Order of two Bloch levels at Γ in a face-centred cubic lattice with space group Fd3̄c

A particle in the infinite continuum has H = −∇² + V, with

V = 2.5 C₁ + 0.5 C₂
C₁ = cos 4x + cos 4y + cos 4z
C₂ = cos(5x + 3y + z) + cos(5x + 3y − z) − cos(5x − 3y + z) + cos(5x − 3y − z) − cos(5x + y + 3z) + cos(5x + y − 3z) − cos(5x − y + 3z) − cos(5x − y − 3z) + cyclic

Lengths are in units of a/2π and energies of (2πħ/a)²/2m, for a cube of side a. Reciprocal vectors G = (h, j, l) have integer entries that are all even or all odd, and |G|² = h² + j² + l².

At Bloch vector k = (0, 0, 0), sector A is odd under (x, y, z) → (z, y + π, x) and (y + π/2, −z, x + π/2). Sector B is even under (−y, −z, −x), and odd under (−y + 3π/2, −x + π/2, z). Bound their lowest levels, E_A and E_B, and Δ = E_B − E_A. “+ cyclic” adds the two images, under x → y → z → x, of all the terms before it in its sum.

Bounds are rounded outwards (lower ones down, upper ones up), and each term in a sum's upper bound is rounded up. Percentages and bounds on Δ come from the printed numbers.

Term by term V ≥ −(2.5×3 + 0.5×24) = −19.5, and subdividing the cell proves V ≥ v = −7.51.

Sector A has symmetrized waves of kinetic energy 3, 11, 19, …, of which six are needed.

function | kinetic energy t | mean square
f₁ = sin(x + y) cos z + cos(x − y) sin z | 3 | 1/2
f₂ = sin(3x + y + z) − sin(3x + y − z) − sin(3x − y + z) − sin(3x − y − z) + cyclic | 11 | 6
f₃ = cos 4x sin 2y − cos 4x sin 2z + cyclic | 20 | 3/2
f₄ = sin(5x + y + z) + sin(5x + y − z) + sin(5x − y + z) − sin(5x − y − z) + cyclic | 27 | 6
f₅ = sin 6x cos 4y − sin 6x cos 4z + cyclic | 52 | 3/2
f₆ = cos 6x sin 4y cos 2z − cos 6x cos 2y sin 4z + cyclic | 56 | 3/4

C₁f₁ = (1/4) f₂ + (1/4) f₄
C₂f₁ = −f₃ + f₅ + f₆
Vf₁ = 0.625 f₂ − 0.5 f₃ + 0.625 f₄ + 0.5 f₅ + 0.5 f₆

So f₁ has energy θ = 3, and squared couplings (after normalization) w₂ = 0.625²×12 = 4.6875, w₃ = 0.5²×3 = 0.75, w₄ = 0.625²×12 = 4.6875, w₅ = 0.5²×3 = 0.75 and w₆ = 0.5²×(3/2) = 0.375. Orthogonal to f₁, H ≥ t + v ≥ 11 − 7.51 = 3.49. By the Schur complement, any E below 3.49 with Σ w/(t + v − E) ≤ θ − E is a lower bound. At E = 0.86 the sum is 4.6875/2.63 + 0.75/11.63 + 4.6875/18.63 + 0.75/43.63 + 0.375/47.63 ≤ 1.783 + 0.065 + 0.252 + 0.018 + 0.008 = 2.126, and θ − E = 2.14, so E_A ≥ 0.86. Temple's inequality, with variance Σw = 11.25 and the second level at least 3.49, gives 3 − 11.25/0.49 ≥ −19.96. V averages 0 in f₂, so f₁ + u f₂ has energy (3 + 15 u + 132 u²)/(1 + 12 u²), and u = −0.073 gives E_A ≤ 2.46.

Sector B starts at t = 3, 11, 19, …, of which five are needed.

function | t | mean square
g₁ = sin(x + y) sin z + cos(x − y) cos z | 3 | 1/2
g₂ = cos(3x + y + z) + cos(3x + y − z) + cos(3x − y + z) − cos(3x − y − z) + cyclic | 11 | 6
g₃ = cos(5x + y + z) − cos(5x + y − z) − cos(5x − y + z) − cos(5x − y − z) + cyclic | 27 | 6
g₄ = sin 6x sin 2y − sin 6x sin 2z + cyclic | 40 | 3/2
g₅ = sin 6x cos 4y sin 2z − sin 6x sin 2y cos 4z + cyclic | 56 | 3/4

C₁g₁ = (1/4) g₂ − (1/4) g₃
C₂g₁ = −g₄ + g₅
Vg₁ = 0.625 g₂ − 0.625 g₃ − 0.5 g₄ + 0.5 g₅

Here θ = 3, and w₂ = 0.625²×12 = 4.6875, w₃ = 0.625²×12 = 4.6875, w₄ = 0.5²×3 = 0.75 and w₅ = 0.5²×(3/2) = 0.375. E must stay below 11 − 7.51 = 3.49. At E = 0.9 the sum is 4.6875/2.59 + 4.6875/18.59 + 0.75/31.59 + 0.375/47.59 ≤ 1.810 + 0.253 + 0.024 + 0.008 = 2.095, and θ − E = 2.1, so E_B ≥ 0.9. Temple's inequality, with variance Σw = 10.5, gives 3 − 10.5/0.49 ≥ −18.43. V averages 0 in g₂, so g₁ + u g₂ has energy (3 + 15 u + 132 u²)/(1 + 12 u²), and u = −0.073 gives E_B ≤ 2.46.

So far −1.56 ≤ Δ ≤ 1.6, which leaves the order open. Now let P project on a sector's n functions of least kinetic energy, listed above or not. Ritz's upper bound ignores the rest. Schur's lower bound keeps the couplings to them, but lowers V to −7.51 among them. Aronszajn's lowers W = V + 7.51 ≥ 0 to WP(PWP)⁻¹PW, and also bounds the second level, which Temple's inequality needs.

sector | n | Ritz (upper) | Schur | Aronszajn | Temple | (upper − best lower)/splitting | time
A | 1 | 3.00 | 0.86 | 1.18 | −1.52 | 9486% | 3 ms
A | 3 | 2.43 | 2.11 | 2.13 | 1.68 | 1564% | 2 ms
A | 7 | 2.214 | 2.196 | 2.196 | 2.120 | 94% | 2 ms
A | 16 | 2.19945 | 2.19906 | 2.19906 | 2.19578 | 2.0% | 3 ms
A | 38 | 2.1990958 | 2.1990934 | 2.1990934 | 2.1990557 | 0.013% | 5 ms
A | 87 | 2.19909357 | 2.19909356 | 2.19909355 | 2.19909348 | 5.2×10⁻⁵% | 15 ms
B | 1 | 3.00 | 0.90 | 1.21 | −1.12 | 9329% | 4 ms
B | 3 | 2.43 | 2.14 | 2.15 | 1.75 | 1459% | 4 ms
B | 7 | 2.2258 | 2.2172 | 2.2174 | 2.1803 | 44% | 4 ms
B | 16 | 2.21860 | 2.21825 | 2.21825 | 2.21536 | 1.8% | 5 ms
B | 36 | 2.2182820 | 2.2182801 | 2.2182802 | 2.2182528 | 0.0094% | 13 ms
B | 80 | 2.21828030 | 2.21828029 | 2.21828028 | 2.21828023 | 5.2×10⁻⁵% | 17 ms

Hence 0.01918672 ≤ Δ ≤ 0.01918674, and A is lower. Among all the levels at this k (uncertified), E_B is band 11.

First-order perturbation theory gives Δ = 0, missing the splitting. Second order gives 3 − 4.6875/8 − 0.75/17 − 4.6875/24 − 0.75/49 − 0.375/53 ≈ 2.1523 for A, which is provably too low, by about 244% of |Δ|. For B it gives 3 − 4.6875/8 − 4.6875/24 − 0.75/37 − 0.375/53 ≈ 2.1914, which is provably too low, by about 140% of |Δ|.

Against E_B ≈ 2.218280, at n = 7 the Ritz value, 2.225729, is 0.007449 too high and the Schur bound, 2.217286, is 0.000994 too low. The omitted part of the state has mean kinetic energy 54 and mean potential −1.7 (uncertified), where the bound assumes −7.51. Giving every omitted function the least of their kinetic energies, 43, makes the Schur bound 2.214280, which multiplies its error by 4.0. Using the floor −19.5 instead makes the Schur bound 2.214118, which multiplies its error by 4.2.